3 to 70 fermions held together by a Yukawa potential

N identical fermions move in the three-dimensional continuum at zero total momentum, with H = Σpᵢ²/2m + Σv(rᵢⱼ) over all pairs and v(r) = −exp(−0.05r)/r. Units are ħ = m = 1. They have two spin states. Bound the bottom E of the spectrum when these hold 2 + 1, 3 + 3, 10 + 10 or 35 + 35 particles.

Bounds are rounded outwards (lower ones down, upper ones up), with each boson energy in the summary rounded up. Gaps come from the printed numbers.

Pairs. At zero total momentum H is the sum over pairs of ap² + v with a = 2/N (Hall–Post), so an even pair is above that operator's lowest even level, and an odd pair above its lowest odd one (0 if there is none). Even pairs outnumber odd ones by at most Σ(column − row) over the Young diagram whose columns are the spin populations.
Stars. H is also half the sum, over each choice of a central particle, of the others moving independently around it in ap² + v with a = 1/(N − 1) (Lévy-Leblond). They must fill its levels by Pauli's rule. Let Fₙ be the sum of the lowest n states; labels such as 1p count the levels within a partial wave. A spin state with n particles then contributes [(N − n)Fₙ + nFₙ₋₁]/2.
Upper bounds come from determinants of oscillator orbitals, the lowest being exp(−r²/2s), filled in the order x, y, z, xx, xy, xz, yy, …. With Q quanta, their internal kinetic energy is (Q + (3/2)(N − 1))/2s, and their potential energy is a sum of Talmi integrals Iₖ, the means of v in the densities r²ᵏ exp(−r²/2s). As v is concave in r², any tangent α + λr² lies above it, and that solvable problem bounds E from the same side (envelope theory).

N = 2 + 1. At a = 2/3 the even and odd levels are at least −0.3274 and −0.0513. The diagram gives 0, so on average at least 1.5 of the 3 pairs are odd, and E ≥ 1.5 × (−0.3274) + 1.5 × (−0.0513) ≥ −0.5681. At a = 1/2 the lowest states are at or above −0.4519 (1s) and −0.0818 (2s), so E ≥ 0.5 F₂ + 2 F₁ = 0.5 × (−0.5337) + 2 × (−0.4519) ≥ −1.1707. The determinant has Q = 1 and ⟨H⟩ = 2/s + (3/2)I₀ + (3/2)I₁. At s = 4.12, I₀, I₁, … ≈ −0.346894, −0.217055, so ⟨H⟩ ≈ 0.48544 − 0.84592 and E ≤ −0.3604. The tangent at r = 5.5 has α ≈ −0.22615 and λ ≈ 0.0029105, so E ≤ 3α + 4√(6λ) ≤ −0.1498.

N = 3 + 3. At a = 1/3 the even and odd levels are at least −0.7013 and −0.1415. The diagram gives −3, so at least 9 of the 15 pairs are odd, and E ≥ 6 × (−0.7013) + 9 × (−0.1415) ≥ −5.49. At a = 1/5 the lowest states are at or above −1.2008 (1s), −0.2654 (2s) and −0.2650 (1p ×3), so E ≥ 3 F₃ + 3 F₂ = 3 × (−1.7312) + 3 × (−1.4662) ≥ −9.60. The determinant has Q = 4 and ⟨H⟩ = 5.75/s + 5I₀ + 8I₁ + 2I₂. At s = 1.62, I₀, I₁, … ≈ −0.5793, −0.3711, −0.2882, so ⟨H⟩ ≈ 3.55 − 6.44 and E ≤ −2.89. The tangent at r = 3.58 has α ≈ −0.3712 and λ ≈ 0.01074, so E ≤ 15α + 11.5√(12λ) ≤ −1.43.

N = 10 + 10. At a = 1/10 the even and odd levels are at least −2.451 and −0.577. The diagram gives −80, so at least 135 of the 190 pairs are odd, and E ≥ 55 × (−2.451) + 135 × (−0.577) ≥ −212.7. At a = 1/19 the lowest states are at or above −4.701 (1s), −1.139 (2s, 1p ×3) and −0.480 (3s, 2p ×3, 1d ×5), so E ≥ 10 F₁₀ + 10 F₉ = 10 × (−11.657) + 10 × (−11.177) ≥ −228.4. The determinant has Q = 30 and ⟨H⟩ = 29.25/s + (1945/64)I₀ + (1725/16)I₁ − (705/32)I₂ + (945/16)I₃ + (945/64)I₄. At s = 0.354, I₀, I₁, … ≈ −1.2922, −0.84557, −0.66706, −0.56515, −0.49726, so ⟨H⟩ ≈ 82.63 − 156.46 and E ≤ −73.8. The tangent at r = 1.91 has α ≈ −0.7365 and λ ≈ 0.07145, so E ≤ 190α + 58.5√(40λ) ≤ −41.0.

N = 35 + 35. At a = 1/35 the even and odd levels are at least −8.701 and −2.138. The diagram gives −1155, so at least 1785 of the 2415 pairs are odd, and E ≥ 630 × (−8.701) + 1785 × (−2.138) ≥ −9298. At a = 1/69 the lowest states are at or above −17.201 (1s), −4.263 (2s, 1p ×3), −1.868 (3s, 2p ×3, 1d ×5), −1.029 (4s, 3p ×3, 2d ×5, 1f ×7) and −0.642 (5s, 4p ×3, 3d ×5), so E ≥ 35 F₃₅ + 35 F₃₄ = 35 × (−70.739) + 35 × (−70.097) ≥ −4930. The determinant has Q = 210 and ⟨H⟩ = 156.75/s + ⟨V⟩. At s = 0.0905, ⟨H⟩ ≈ 1732.0 − 3347.7 and E ≤ −1615. The tangent at r = 1.18 has α ≈ −1.222 and λ ≈ 0.3038, so E ≤ 2415α + 313.5√(140λ) ≤ −906.

Summary. The first bound puts every pair in the even level. The gap is between the best lower bound and the upper one, relative to the size of the lower bound.
N | no Pauli rule | parity | stars | upper bound | gap
2 + 1 | −0.9822 | −0.5681 | −1.1707 | −0.3604 | 37% (parity)
3 + 3 | −10.52 | −5.49 | −9.60 | −2.89 | 47% (parity)
10 + 10 | −465.7 | −212.7 | −228.4 | −73.8 | 65% (parity)
35 + 35 | −21013 | −9298 | −4930 | −1615 | 67% (stars)
Subtracting the energy of a Gaussian state of as many bosons proves that antisymmetry costs at least −0.5681 + 0.8121 = 0.2440 for N = 3, −5.49 + 8.81 = 3.32 for N = 6, −212.7 + 393.7 = 181.0 for N = 20 and −4930 + 17816 = 12886 for N = 70.